Stark shift of quinoline at 10 kV/cm

Treat quinoline (SMILES c1ccc2ncccc2c1) as a rigid rotor with principal axes a, b and c, ignoring nuclear spin. Its calculated dipole (B3LYP/def2-SVPD) is 0.23 D along the a axis and 2.07 D along the b axis. With no angular momentum about the field, a state is a function of the field's direction n = (x, y, z) in the frame (a, b, c). In GHz, with its rounded rotational constants, a coupling of 0.5034 per D·kV/cm and L = −i n×∇ on the unit sphere,

H = 3.14 L_x² + 1.26 L_y² + 0.901 L_z² − 1.2x − 10.4y.

Bound its lowest eigenvalue E, and how well 10 kV/cm orients the dipole. All claims are about this model, not about experiment.

Bounds, including derived ones and any figure marked "at least", are rounded outwards (lower ones down, upper ones up), and the field term's minimum is rounded down. Gaps and percentages come from the printed bounds.

The field term alone gives E ≥ −10.4691. To use the kinetic energy, take Barta's bound E ≥ min Hψ/ψ with ψ = exp(k·n). The linear part of this local energy is (2.161k_x − 1.2)x + (4.041k_y − 10.4)y, when k_z = 0, and the rest is −3.14(n×k)_x² − 1.26(n×k)_y² − 0.901(n×k)_z². Cancelling the linear part, with k ≈ (0.555, 2.57, 0), proves E ≥ −21.2, worse than before. The better choice k = (0.2, 1.1, 0) has

Hψ/ψ ≈ −0.768x − 5.955y − 1.09x² + 0.396xy − 0.036y² − 3.85z².

Add 3.85(x² + y² + z² − 1), which is zero, and complete the squares:

2.76(x + 0.07182y − 0.1391)² + 3.8(y − 0.7763)² + 0.0002z² − 6.194.

Done in exact fractions, this gives E ≥ −6.20.

From above, k = (0.25, 1.55, 0) has |⟨n⟩| = coth 2|k| − 1/(2|k|) = 0.685288, with |k| = 1.57003, and energy (0.685288/1.57003)(1.0805·0.25² + 2.0205·1.55² − 1.2·0.25 − 10.4·1.55). Hence E ≤ −5.018.

For a convergent ladder, keep the spherical harmonics up to J, and within the rest replace the field term by its minimum, about −10.4691. That lowers H and leaves only shell J + 1 coupled; higher shells lie above 0.901(J + 2)(J + 3) − 10.4691. At J = 0 the coupled levels solve E = −1.2²/[3(−8.31 − E)] − 10.4²/[3(−6.43 − E)], the rest of shell 1 lies at −6.07, and the bound is the least of all these.

J | lower | Ritz (upper) | gap/|E| | time
0 | −11 | 0 | 215% | 6 ms
1 | −6.8 | −4.3 | 49% | 5 ms
2 | −5.19 | −5.04 | 2.9% | 6 ms
3 | −5.1150 | −5.1103 | 0.092% | 7 ms
4 | −5.113277 | −5.113184 | 0.0018% | 7 ms
5 | −5.1132518 | −5.1132506 | 2.3×10⁻⁵% | 8 ms
6 | −5.1132516 | −5.1132515 | 2.0×10⁻⁶% | 10 ms

So the exponentials miss E by 21% from below and 1.9% from above, and the ladder passes them at J = 2 and J = 2. Second-order perturbation theory, −(1.2²/2.161 + 10.4²/4.041)/3 = −9.14, is too low by at least 4.0. Harmonic libration about the field, with quanta 4.343 and 8.076, gives half their sum less 10.4691, or −4.26, too high by at least 0.85. Taken alone, the dipole along a gives [−0.20772, −0.20771] and the dipole along b gives [−5.0491, −5.0490]; their sum is too low by at least 0.14.

E is concave in the field, and its slope against the relative field is −√(1.2² + 10.4²)⟨cos⟩, for the angle between dipole and field. At 9.9 and 10.1 kV/cm it is at least −5.04043 and −5.18625, against at most −5.11325 midway. So (−5.04043 + 5.11325)/0.01 ≤ √(1.2² + 10.4²)⟨cos⟩ ≤ (−5.11325 + 5.18625)/0.01, and for quinoline ⟨cos⟩ lies in [0.6955, 0.6973]. The last Ritz state has ⟨n⟩ = (0.107, 0.689, 0), uncertified, for a dipole along (0.115, 0.993, 0). The next eigenvalue of this H, 2.161 above E without a field, lies in [−0.8601748, −0.8601745] by the last row's matrices, which is 4.25307 to 4.25308 above it.

Gaps and ratios use the printed bounds unless stated. Intermediate decimals and uncertified values are each rounded from full precision. The comparisons with E use the table's best bounds, which are tighter than the worked exponentials'.